H₄³⁺ as two crossed pairs: a lower bound from the local energy, built term by term

An electron moves around these fixed nuclei, with positions (x, y, z) in bohr:
  1: charge 1 at (1.8, 0, 2.16)
  2: charge 1 at (0, 1.8, −2.16)
  3: charge 1 at (0, −1.8, −2.16)
  4: charge 1 at (−1.8, 0, 2.16)
E is the ground-state energy. In atomic units, without the constant repulsion between the nuclei, H = −∇²/2 + V, where V is the sum over the nuclei of −(charge)/(distance from the nucleus). Write Δ for ∇².
A variational calculation with many Gaussians gives E ≈ −1.2923 (computed). The task is to prove a lower bound without a basis set.

Terms that are alike share a coefficient, and are written as sums:
  Σ is over all the nuclei
  Σ_K is over the pairs (1, 4) and (2, 3), 3.6 apart
  Σ_L is over the pairs (1, 2), (1, 3), (2, 4) and (3, 4), 5.0 apart
Inside a sum, a is the electron's distance from the first nucleus and b from the second. So |∇a| = 1 and Δa = 2/a, and c = ∇a·∇b is the cosine of the angle between the directions to the two nuclei. Also r² = x² + y² + z².

The local energy of φ = exp(−S) is
  W = Hφ/φ = V + ΔS/2 − |∇S|²/2.
For any state ψ, integration by parts gives ⟨ψ|H − W|ψ⟩ = ∫|∇ψ − ψ∇φ/φ|²/2 ≥ 0, so E ≥ inf W (Barta's inequality). Here S must be finite inside the region. It may have cusps, but no kink across a surface, which would add a delta function to W. W is concave in the coefficients of S, so optimizing them is a convex problem with one constraint for each configuration, and only a few constraints are active. Adding a multiple of f to S changes W at the rate Δf/2 − ∇S·∇f. It can raise the best bound by at most its coefficient times the sum of these rates, weighted by the active constraints' Lagrange multipliers. Limits are for ε → 0⁺. Where W diverges, the constraint is that its leading coefficient is not negative, and the rates are those of that coefficient. The rates use the printed coefficients. Multipliers and optimized values are only computed. The multipliers add up to 1, apart from those where W diverges, and negligible ones are left out. “Proved” means that W ≥ the bound was verified for all configurations by interval arithmetic on boxes, with 1/r as a coordinate far away, and with each pole bounded through its coefficient. Proved bounds are rounded down, and the gaps and their percentages come from the bounds and E as printed.

Start with S = α Σ(a), a product of orbitals on all the nuclei. W's poles at the nuclei must not be negative, so α ≥ 1. But far away all the ∇a are parallel, so |∇S|² tends to at least 16, and the best bound is only −8. S needs each cusp only near its own nucleus.

Each new term comes from a scan of simple ones, with additive constants sized from the variational calculation. Every candidate in turn is added, with all the coefficients roughly optimized, and one is picked by how close its bound comes to the computed E, with a penalty for a long formula. The other candidates shown are sampled afterwards, favouring those that gain, but leaving out any that beat it or nearly tie. Pairs of the candidates shown are tried too, though some may be skipped. A pair is kept only if it looks clearly better than those tried that include the term picked and have no tiny coefficient. The search also tries dropping a term that it added earlier. These tries are reported only when they are adopted.

Round 1. About 90 candidates are tried for a term βf, including these:
  f = Σ_L((a − b)²/(a + b)²), Δf = Σ_L(4(a − b)/(a(a + b)²) − 4(a − b)/(b(a + b)²) + 4(1 − c)/(a + b)² − 4(a − b)²/(a(a + b)³) − 4(a − b)²/(b(a + b)³) + 12(1 + c)(a − b)²/(a + b)⁴).
  f = ln(Σ(exp(−0.5a))), for which, with m for the sum, ∇m = Σ((−0.5 exp(−0.5a))∇a), Δm = Σ((0.25 − 1/a) exp(−0.5a)) and Δf = Δm/m − |∇m|²/m².
  f = Σ_L(1/(a² + b²)), Δf = Σ_L(−12/(a² + b²)² + 8a²/(a² + b²)³ + 8b²/(a² + b²)³ + 16abc/(a² + b²)³).
  f = ln(Σ(1/(3 + a)²)), for which, with m for the sum, ∇m = Σ((−2/(3 + a)³)∇a), Δm = Σ(6/(3 + a)⁴ − 4/(a(3 + a)³)) and Δf = Δm/m − |∇m|²/m².
With all the coefficients optimized again:
  f | best β | bound
  Σ_L((a − b)²/(a + b)²) | −0.92 | −1.66
  ln(Σ(exp(−0.5a))) | −2.9 | −1.34
  Σ_L(1/(a² + b²)) | no gain (meaning under about 1% of what is left to gain)
  ln(Σ(1/(3 + a)²)) | −3.3 | −1.47
Keep ln(Σ(exp(−0.5a))), so that S = α Σ(a) + β ln(Σ(exp(−0.5a))).
With β = −3 and α = −0.045, E ≥ −1.341 is proved, which leaves a gap of 0.049 to the computed E.
At the optimum, the active constraint is:
  (1) (2.01, 0.73, 1.83), 0.83 from nucleus 1: multiplier 1

Round 2. About 90 candidates are tried for a term γf, including these:
  f = 1/Σ(1/(3 + a)), for which, with m for the sum, ∇m = Σ((−1/(3 + a)²)∇a), Δm = Σ(2/(3 + a)³ − 2/(a(3 + a)²)) and Δf = 2|∇m|²/m³ − Δm/m².
  f = 1/(10 + r²), Δf = 8r²/(10 + r²)³ − 6/(10 + r²)².
  f = Σ(√(2 + a²)), Δf = Σ(3/√(2 + a²) − a²/((2 + a²)√(2 + a²))).
  f = Σ(ln(2 + a)), Δf = Σ(2/(a(2 + a)) − 1/(2 + a)²).
  f = Σ_L(ln(a² + b²)), Δf = Σ_L(12/(a² + b²) − 4a²/(a² + b²)² − 4b²/(a² + b²)² − 8abc/(a² + b²)²).
  f = Σ(ln(0.5 + a)), Δf = Σ(2/(a(0.5 + a)) − 1/(0.5 + a)²).
  f = Σ_L((a − b)⁴), Δf = Σ_L(8(a − b)³/a − 8(a − b)³/b + 24(1 − c)(a − b)²).
With all the coefficients optimized again:
  f | rate at (1) | best γ | bound
  1/Σ(1/(3 + a)) | −0.013 | −1.8 | −1.323
  1/(10 + r²) | 0.0035 | 0.78 | −1.337
  Σ(√(2 + a²)) | 0.14 | 0.12 | −1.322
  Σ(ln(2 + a)) | −0.068 | −0.35 | −1.320
  Σ_L(ln(a² + b²)) | −0.030 | no gain
  Σ(ln(0.5 + a)) | −0.25 | −0.057 | −1.328
  Σ_L((a − b)⁴) | 340 | 0.000034 | −1.331
Keep Σ(ln(2 + a)), so that S = α Σ(a) + β ln(Σ(exp(−0.5a))) + γ Σ(ln(2 + a)).
With γ = −0.35, β = −3.1 and α = 0.012, E ≥ −1.321 is proved, which leaves a gap of 0.029.
At the optimum, the active constraints are:
  (1) (1.2, 2.5, −2.4), 1.4 from nucleus 2: multiplier 0.53
  (2) (0, 1.7, −1.6), 0.57 from nucleus 2: multiplier 0.42
  (3) (0, 0, −0.7), 2.3 from nuclei 2 and 3: multiplier 0.05

Round 3. About 80 candidates are tried for a term δf, including these:
  f = Σ_K(ln(10 + (a − b)²)), Δf = Σ_K(4(a − b)/(a(10 + (a − b)²)) − 4(a − b)/(b(10 + (a − b)²)) + 4(1 − c)/(10 + (a − b)²) + 8(a − b)²(c − 1)/(10 + (a − b)²)²).
  f = 1/Σ(1/(3 + a)).
  f = Σ_L(ab/(5 + a + b)), Δf = Σ_L(2a/(b(5 + a + b)) + 2b/(a(5 + a + b)) + 2c/(5 + a + b) − 2a(2 + c)/(5 + a + b)² − 2b(2 + c)/(5 + a + b)² + 4ab(1 + c)/(5 + a + b)³).
One more from the sample is left out, because its weighted sum of rates is unreliable.
With all the coefficients optimized again:
  f | rates at (1), (2), (3) | weighted sum | best δ | bound
  Σ_K(ln(10 + (a − b)²)) | −0.12, −0.24, 0.35 | −0.15 | −0.015 | −1.3185
  1/Σ(1/(3 + a)) | −0.170, 0.176, 0.0498 | −0.014 | −0.25 | −1.3183
  Σ_L(ab/(5 + a + b)) | −1.1, 1.0, 0.32 | −0.15 | −0.086 | −1.3147
Keep Σ_L(ab/(5 + a + b)), so that S = α Σ(a) + β ln(Σ(exp(−0.5a))) + γ Σ(ln(2 + a)) + δ Σ_L(ab/(5 + a + b)).
With δ = −0.09, γ = −0.4, β = −3.35 and α = 0.0304, E ≥ −1.316 is proved, which leaves a gap of 0.024.

So far, S = 0.0304 Σ(a) − 3.35 ln(Σ(exp(−0.5a))) − 0.4 Σ(ln(2 + a)) − 0.09 Σ_L(ab/(5 + a + b))
gives E ≥ −1.316. The gap is 1.8% of the binding energy, −E.

The search went further. Those steps are left out, as each gained little or was not proved, but they did lead to a better bound. The best one proved is E ≥ −1.314, which leaves a gap of 0.022, and comes from
  S = 0.0275 Σ(a) − 3.33 ln(Σ(exp(−0.5a))) − 0.37 Σ(ln(2 + a)) − 0.09 Σ_L(ab/(5 + a + b)) − 5x²y²/(10 + r²)³.